Intermediate Hamiltonians for the tanh-regularized Coulomb potential in two dimensions

In the continuum in two dimensions, H = −½∇² + V(r) in atomic units, with V(r) = −tanh(0.02r)/r. Bound the lowest level E with m = 0 and with |m| = 1, by splitting off a solvable Coulomb Hamiltonian H₀ and projecting the rest on N functions. Errors, in brackets, are relative to the binding energy.

Bounds are rounded outwards (lower ones down, upper ones up), and the Sturmians' κ and Z in the safe direction. Errors come from the printed numbers.

Write H = H₀ + W with W > 0. By Cauchy–Schwarz, W ≥ Σ|i⟩(B⁻¹)ᵢⱼ⟨j| for any N functions, where Bᵢⱼ = ⟨i|1/W|j⟩. Bazley takes H₀'s lowest eigenstates, so the levels are bounded below by those of an N×N matrix, but capped at the first level of H₀ that is left out. Ritz's upper bound uses ⟨i|W|j⟩ in place of B⁻¹. Integrals and eigenvalues are enclosed in interval arithmetic, and errors are measured from the middle of a validated node count's interval. The tables give that matrix's lowest eigenvalue, the cap, and the resulting bounds.

For m = 0, −0.0178423553 < E < −0.0178423551, and the next level is between −0.01412 and −0.01411. The base potential −1.05/r leaves W = 1.05/r − tanh(0.02r)/r. H₀'s levels begin −2.205, −0.245 and −0.0882, and its first two reduced radial functions are √r e^(−21r/10) and (1 − 7r/5)√r e^(−7r/10). In the first, ⟨1/W⟩ ≈ 0.4597986, whose inverse 2.17487 replaces ⟨W⟩ ≈ 4.39000. For N = 2, with normalized functions, B ≈ [[0.45979856, −0.15354735], [−0.15354735, 3.4378081]] and B⁻¹ ≈ [[2.207796, 0.09860968], [0.09860968, 0.2952874]].
N | matrix's lowest | cap | lower | Ritz | lower, next level
1 | −0.03013 | −0.245 | −0.245 (1270%) | 2.19 (12400%) | −0.245 (1640%)
2 | −0.07489 | −0.0882 | −0.0882 (394%) | 0.0365 (305%) | −0.0882 (525%)
3 | −0.07489 | −0.045 | −0.0749 (320%) | −0.0095 (47%) | −0.0450 (219%)
4 | −0.07489 | −49/1800 | −0.0749 (320%) | −0.0162 (9.2%) | −0.0273 (93%)
6 | −0.07489 | −441/33800 | −0.0749 (320%) | −0.01756 (1.6%) | −0.0168 (19%)
The cap sets the lower bound on E at N = 1 and 2.

Bound Coulomb states are not complete, but the Sturmians Sₙ, which are √r e^(−κr) times Laguerre polynomials orthonormal in the weight 1/r, are. With a base −Z/r, they make H₀ + ½κ² diagonal, with entries κ(n + 0.5) − Z for n = 0, 1, …. Projecting W on Sₙ/r then proves E ≥ −½κ² if that diagonal plus B⁻¹ is positive, and no omitted entry is negative. Any Z ≥ 1 keeps W positive, and Z is taken about as large as the omitted entries allow. The Ritz column uses its own κ, at which −½κ² is its result. For N = 1, κ = 0.7 and Z = 1.05 give the entries −0.7 and 0, and B⁻¹ ≈ 1.03552 lifts the first to 0.34. For N = 2, κ = 0.42 and Z = 1.05 give the entries −0.84, −0.42 and 0. Then B ≈ [[0.9750001, −0.02368778], [−0.02368778, 1.024607]], and the sum [[0.186217, 0.0237250], [0.0237250, 0.556532]] has determinant 0.10.
N | κ | Z | lower | Sturmian Ritz | time
1 | 0.7 | 1.05 | −0.245 (1270%) | −0.0098 (45%) | 80 ms
2 | 0.42 | 1.05 | −0.0882 (394%) | −0.0154 (14%) | 0.2 s
3 | 0.3 | 1.05 | −0.0450 (152%) | −0.01718 (3.7%) | 0.2 s
4 | 0.234 | 1.05 | −0.0274 (54%) | −0.01770 (0.80%) | 0.5 s
6 | 0.18890404 | 1.22 | −0.017842369 (0.000077%) | −0.01784188 (0.0027%) | 1.0 s
From below, three Sturmians beat the best result with six bound states.

For |m| = 1, −0.0158357246 < E < −0.0158357245, and the next level is between −0.01251957 and −0.01251956. With the base −1.05/r, H₀'s levels begin −0.245, −0.0882 and −0.045, and its first two reduced radial functions are r^(3/2) e^(−7r/10) and (1 − 7r/25)r^(3/2) e^(−21r/50). In the first, ⟨1/W⟩ ≈ 2.92226, whose inverse 0.342201 replaces ⟨W⟩ ≈ 0.470027. For N = 2, with normalized functions, B ≈ [[2.922260, −1.202144], [−1.202144, 10.07906]] and B⁻¹ ≈ [[0.359857, 0.0429207], [0.0429207, 0.104335]].
N | matrix's lowest | cap | lower | Ritz | lower, next level
1 | 0.0972 | −0.0882 | −0.0882 (457%) | 0.226 (1530%) | −0.0882 (604%)
2 | 0.00008 | −0.045 | −0.0450 (184%) | 0.0072 (145%) | −0.0450 (259%)
3 | −0.01317 | −49/1800 | −0.0273 (72%) | −0.0115 (27%) | −0.0273 (118%)
4 | −0.015688 | −441/24200 | −0.0183 (16%) | −0.01531 (3.3%) | −0.0183 (46%)
6 | −0.015836621 | −0.0098 | −0.01583663 (0.0057%) | −0.01583495 (0.0049%) | −0.0125207 (0.0091%)
The cap sets the lower bound on E at N = 1, 2, 3 and 4.

The deeper base −1.3/r, tuned for N = 6, has the levels −169/450, −0.1352 and −169/2450. In its lowest state, ⟨1/W⟩ ≈ 1.858233, whose inverse 0.538146 replaces ⟨W⟩ ≈ 0.731129. For N = 2, with normalized functions, B ≈ [[1.85823, −0.734263], [−0.734263, 6.07668]] and B⁻¹ ≈ [[0.565129, 0.0682862], [0.0682862, 0.172815]].
N | matrix's lowest | cap | lower | Ritz | lower, next level
1 | 0.1626 | −0.1352 | −0.136 (759%) | 0.356 (2350%) | −0.136 (986%)
2 | 0.01144 | −169/2450 | −0.0690 (336%) | 0.0215 (236%) | −0.0690 (451%)
3 | −0.00984 | −169/4050 | −0.0418 (164%) | −0.0076 (52%) | −0.0418 (234%)
4 | −0.01478 | −169/6050 | −0.0280 (77%) | −0.0141 (11%) | −0.0280 (124%)
6 | −0.015836206 | −169/11250 | −0.01583621 (0.0031%) | −0.01583501 (0.0045%) | −0.0151 (21%)
The cap sets the lower bound on E at N = 1, 2, 3 and 4.

With Sturmians, the entries are κ(n + 1.5) − Z. For N = 1, κ = 0.42 and Z = 1.05 give the entries −0.42 and 0, and B⁻¹ ≈ 0.977048 lifts the first to 0.56. For N = 2, κ = 0.3 and Z = 1.05 give the entries −0.6, −0.3 and 0. Then B ≈ [[1.055855, −0.06789506], [−0.06789506, 1.144640]], and the sum [[0.350726, 0.0563929], [0.0563929, 0.576982]] has determinant 0.20.
N | κ | Z | lower | Sturmian Ritz | time
1 | 0.42 | 1.05 | −0.0882 (457%) | −0.0096 (39%) | 80 ms
2 | 0.3 | 1.05 | −0.0450 (184%) | −0.0136 (14%) | 0.2 s
3 | 0.234 | 1.05 | −0.0274 (73%) | −0.01524 (3.8%) | 0.4 s
4 | 0.191 | 1.05 | −0.0183 (16%) | −0.01573 (0.67%) | 0.7 s
6 | 0.177964754 | 1.33 | −0.0158357269 (0.000015%) | −0.015835694 (0.00019%) | 1.1 s
From below, six Sturmians beat the best result with six bound states.